Bounds on the magnetization curve of the mixed-spin (1/2, 1) Heisenberg antiferromagnet on a bond-depleted diamond lattice, J = (1, 3/4, 1/4)

Spins 1/2 (A and C sites) and 1 (B sites) sit on an infinite diamond lattice with 1/4 of its bonds removed. Its 3D cell has eight sites (A1, A2, B1 to B4, C1, C2), and B4(1,0,0) is B4 shifted by (1,0,0) cells. Each cell's twelve bonds form three symmetry classes:
class 1, J₁ = 1: A1–B2, A1–B3, A2–B1, A2–B4 (making three-site paths)
class 2, J₂ = 3/4: A1–B1, A1–B4(1,0,0), A2–B2(0,−1,1), A2–B3(0,0,1) (making three-site paths)
class 3, J₃ = 1/4: B1–C1, B2–C2, B3–C2(1,0,0), B4–C1(0,1,0) (making three-site paths)
H = Σ J Sᵢ·Sⱼ − h Σ Sᶻᵢ counts each bond once, with ħ = 1. Bound the ground-state energy per site e at every h ≥ 0, and the field h* at which all spins become polarized.

Decimal bounds and ranges are rounded outwards (lower ends down, upper ends up). Gaps come from the rounded bounds.

Let c₁, c₂, c₃ be the mean of ⟨S·S⟩ over each class, and m that of ⟨Sᶻ⟩, which by site letter is m = (1/4)m(A) + (1/2)m(B) + (1/4)m(C). Then e = (1/2)c₁ + (3/8)c₂ + (1/8)c₃ − hm. A piece with total spin T has Tᶻ ≤ T, so any rising line under its levels, plotted against T, is an operator inequality in Tᶻ. Averaged over the piece's symmetry copies, it holds for these means in any state. S₁, S₂, … are a piece's spins as listed, and a sum of spins shares its letter with its quantum number.

The bond A1–B2 has levels −1, 1/2 at T = 1/2, 3/2, so c₁ ≥ max[−1, (3/2)m(A) + (3/2)m(B) − 7/4].
The bond A1–B1 likewise gives c₂ ≥ max[−1, (3/2)m(A) + (3/2)m(B) − 7/4].
The bond C1–B1 likewise gives c₃ ≥ max[−1, (3/2)m(B) + (3/2)m(C) − 7/4].
(a) On the four-arm star {A1, B1, B2, B3, B4(1,0,0)}, K = S₂+S₃+S₄+S₅ and T = S₁+K give S₁·K = (1/2)T(T+1) − (1/2)K(K+1) − 3/8. Its lowest level for each T is −1, −3/2, −2, −5/2, 2 at T = 1/2, 3/2, 5/2, 7/2, 9/2, and Tᶻ averages to m(A) + 4m(B). So
  2c₁ + 2c₂ ≥ max[−5/2, (9/2)m(A) + 18m(B) − 73/4].
(b) On the two-arm star {A1, B2, B3}, K = S₂+S₃ and T = S₁+K give S₁·K = (1/2)T(T+1) − (1/2)K(K+1) − 3/8. Its lowest level for each T is −1, −3/2, 1 at T = 1/2, 3/2, 5/2, and Tᶻ averages to m(A) + 2m(B). So
  2c₁ ≥ max[−3/2, (5/2)m(A) + 5m(B) − 21/4].
(c) The two-arm star {A1, B1, B4(1,0,0)} has the levels of (b), and Tᶻ averages to m(A) + 2m(B). So
  2c₂ ≥ max[−3/2, (5/2)m(A) + 5m(B) − 21/4].

Minimizing e under these, with c₁ ≤ 1/2, c₂ ≤ 1/2, c₃ ≤ 1/2, |m(A)| ≤ 1/2, |m(B)| ≤ 1 and |m(C)| ≤ 1/2, gives a broken line:
h | optimal c₁, c₂, c₃ | optimal m(A), m(B), m(C) | e ≥
0 to 3/4 | −3/4, −1/2, −1 | 1/2, 1/6, 1/3 | −11/16 − (7/24)h
3/4 to 9/2 | −5/8, −5/8, 11/40 | −1/10, 17/20, 1/2 | −41/80 − (21/40)h
above 9/2 | 1/2, 1/2, 1/2 | 1/2, 1, 1/2 | 1/2 − (3/4)h
As e is concave in h, and its slope is at least −3/4, only the corners need proof, each by a positive combination of the inequalities:
  h = 0: e = (1/8)c₃ + (3/8)(c₁ + c₂) + (1/8)c₁ ≥ −1/8 − 15/32 − 3/32 = −11/16
  h = 3/4: e = (1/16)(2c₁ − 3m(A) − 3m(B)) + (1/16)(2c₃ − 3m(B) − 3m(C)) + (3/8)(c₁ + c₂) ≥ −7/32 − 7/32 − 15/32 = −29/32
  h = 9/2: e = (15/16)(−m(C)) + (1/16)(2c₂ − 3m(A) − 3m(B)) + (1/16)(2c₃ − 3m(B) − 3m(C)) + (1/8)(4c₁ − 5m(A) − 10m(B)) + (1/16)(4c₂ − 5m(A) − 10m(B)) ≥ −15/32 − 7/32 − 7/32 − 21/16 − 21/32 = −23/8

Trial states give upper bounds. In the cone state the spins have azimuth 0° at A1, 0° at A2, 180° at B1, 180° at B2, 180° at B3, 180° at B4, 0° at C1, 0° at C2 in every cell, and one polar angle θ. So e ≤ −(1/2) sin²θ + (1/2) cos²θ − (3/4)h cos θ, which is least at cos θ = (3/8)h, up to 1.
State 1 has A1, A2, C1 and C2 down and the rest up: c₁ = −1/2, c₂ = −1/2, c₃ = −1/2 and m = 1/4, so e ≤ −1/2 − (1/4)h.
State 2 has A1 and A2 down and the rest up: c₁ = −1/2, c₂ = −1/2, c₃ = 1/2 and m = 1/2, so e ≤ −3/8 − (1/2)h.
State 3 has all spins up: c₁ = 1/2, c₂ = 1/2, c₃ = 1/2 and m = 3/4, so e ≤ 1/2 − (3/4)h.

The pieces are added one at a time below. Gaps are relative to 0.500, the size of the trial energy at h = 0. The last column is what the inequalities allow once e is at most the trial energy, before that is rounded.
h | e ≥ from bonds | with (a) | with (b) | with (c) | e ≤ | gap | m over its saturated value
0 | −1.000 | −0.719 | −0.688 | −0.688 | −0.500 (state 1) | 38% | ≤ 0.71
1 | −1.313 | −1.042 | −1.038 | −1.038 | −0.875 (state 2) | 33% | 0.25 to 0.77
2 | −1.813 | −1.584 | −1.563 | −1.563 | −1.375 (state 2) | 38% | 0.50 to 0.80
3 | −2.313 | −2.125 | −2.099 | −2.088 | −1.875 (state 2) | 43% | 0.57 to 0.89
4 | −2.813 | −2.667 | −2.634 | −2.613 | −2.500 (state 3) | 23% | 0.65 to 1.00

Above h = 9/2 the lower bound equals the polarized state's energy, so h* ≤ 9/2. The cone is lower than that state up to h = 8/3. Small tilts εu, with u = 4, 4, −1, −1, −1, −1, 0, 0 on A1, A2, B1, B2, B3, B4, C1, C2, do better. As Σ(uᵢ − uⱼ)² is 100, 100 and 4 by class, they change a cell's energy by ε²/2 times hΣSᵢuᵢ² − ΣJSᵢSⱼ(uᵢ − uⱼ)² = 20h − 88, which is negative for h < 22/5. So 4.400 ≤ h* ≤ 4.500.